A ±J spin glass on the Shastry–Sutherland lattice, repeating every 16 sites

The infinite Shastry–Sutherland lattice has sites (1,−2), (−2,−1), (2,1), (−1,2), repeated with periods (6,0) and (0,6), with metric R² = x² + y². Spins σ = ±1 have H = −Σ J σσ′, with bonds on the pairs at R² = 8 and those at 10. The couplings have periods (12,0) and (0,12). A cell's sites are a (1,−2), b (7,−2), c (−2,−1), d (4,−1), e (2,1), f (8,1), g (−1,2), h (5,2), i (1,4), j (7,4), k (−2,5), l (4,5), m (2,7), n (8,7), o (−1,8), p (5,8). Two letters name a bond, which may cross into the next cell. Unless listed, J = 1.

Sample 1: J = −1 on ad, cf, cg, eg, hj, im, lm.
Sample 2: J = −1 on ae, ao, cf, dh, fh, fj, ik, il, ko.
Sample 3: J = −1 on ac, hj, hl, lm, no.
Sample 4: J = −1 on ad, bd, de, fh, jk.

Bound each sample's ground-state energy per cell, E₀, over all configurations of the infinite lattice.

Per cell, E = −S + 2W, where S is the sum of the strengths |J|, and W is that sum over the broken (positive) terms. A loop with a negative product of J is frustrated: it must break a bond. If such loops are weighted so that those through each term add to at most its strength, their total weight is at most W. Those tried here repeat no letter, and loops must close in the infinite lattice.

Sample 1 has S = 40. Its shortest candidates have 3 terms (ade, bcf, egi, fhj, hjl, lmp), and the best weights give W ≥ 5. Breaking ad, bc, eg, hj, lm in every cell would pay for these, but gives ilpm no break. Allowing up to 4, 5, 6 terms (12, 28, 74 candidates) gives 6, 13/2, 7.
The certificate puts weight 1 on ade, egi, hjl, lmp, ikom, bfcon, bcgfhd. So E₀ ≥ −40 + 2·7 = −26.
Setting σ = +1 on the whole cell breaks ad, cf, cg, eg, hj, im, lm, so W = 7 and E₀ = −26. The shortest loops proved 71% of W. A ground state can break terms with spare strength only at zero density, and here these are ac, am, ao, bp, dp, eh, fj, gk, il, jk, jn, kn, np.

Sample 2 has S = 40. Its shortest candidates have 3 terms (aco, ade, amo, bcf, cfg, deh, gik, ilm, kno), and the best weights give W ≥ 6. Breaking ao, cf, de, gi, il, kn in every cell would pay for these, but gives acge no break. Allowing up to 4 terms (15 candidates) gives 7.
The certificate puts weight 1 on amo, bcf, deh, gik, ilm, kno, acge. So E₀ ≥ −40 + 2·7 = −26.
Setting σ = −1 only on h, j, k, l, m, n, o, p, and reversing all spins with each step of (0,12), breaks ae, ao, cf, eh, gk, im, ko, so W = 7 and E₀ = −26. The shortest loops proved 86% of W. Strength is spare on ad, bd, bn, bp, co, dp, ei, fg, fh, fj, hj, hl, jk, jl, jn, lp, mp, np.

Sample 3 has S = 40. Its shortest candidates have 3 terms (aco, fhj, ilm, kno, lmp), and the best weights give W ≥ 4. Breaking ac, fh, kn, lm in every cell would pay for these, but gives bcon no break. Allowing up to 4 terms (11 candidates) gives 5.
The certificate puts weight 1 on aco, fhj, kno, lmp, ehli. So E₀ ≥ −40 + 2·5 = −30.
Setting σ = +1 on the whole cell breaks ac, hj, hl, lm, no, so W = 5 and E₀ = −30. The shortest loops proved 80% of W. Strength is spare on ad, ae, am, bc, bd, bf, bn, bp, cf, cg, de, dh, dp, eg, fg, gi, gk, ik, im, jk, jl, jn, mo, np.

Sample 4 has S = 40. Its shortest candidates have 3 terms (bdp, deh, fhj, jkn), and the best weights give W ≥ 4.
The certificate puts weight 1 on bdp, deh, fhj, jkn. So E₀ ≥ −40 + 2·4 = −32.
Setting σ = +1 only on d breaks dh, dp, fh, jk, so W = 4 and E₀ = −32.

All this took 0.3 s, with the cell's loops already listed.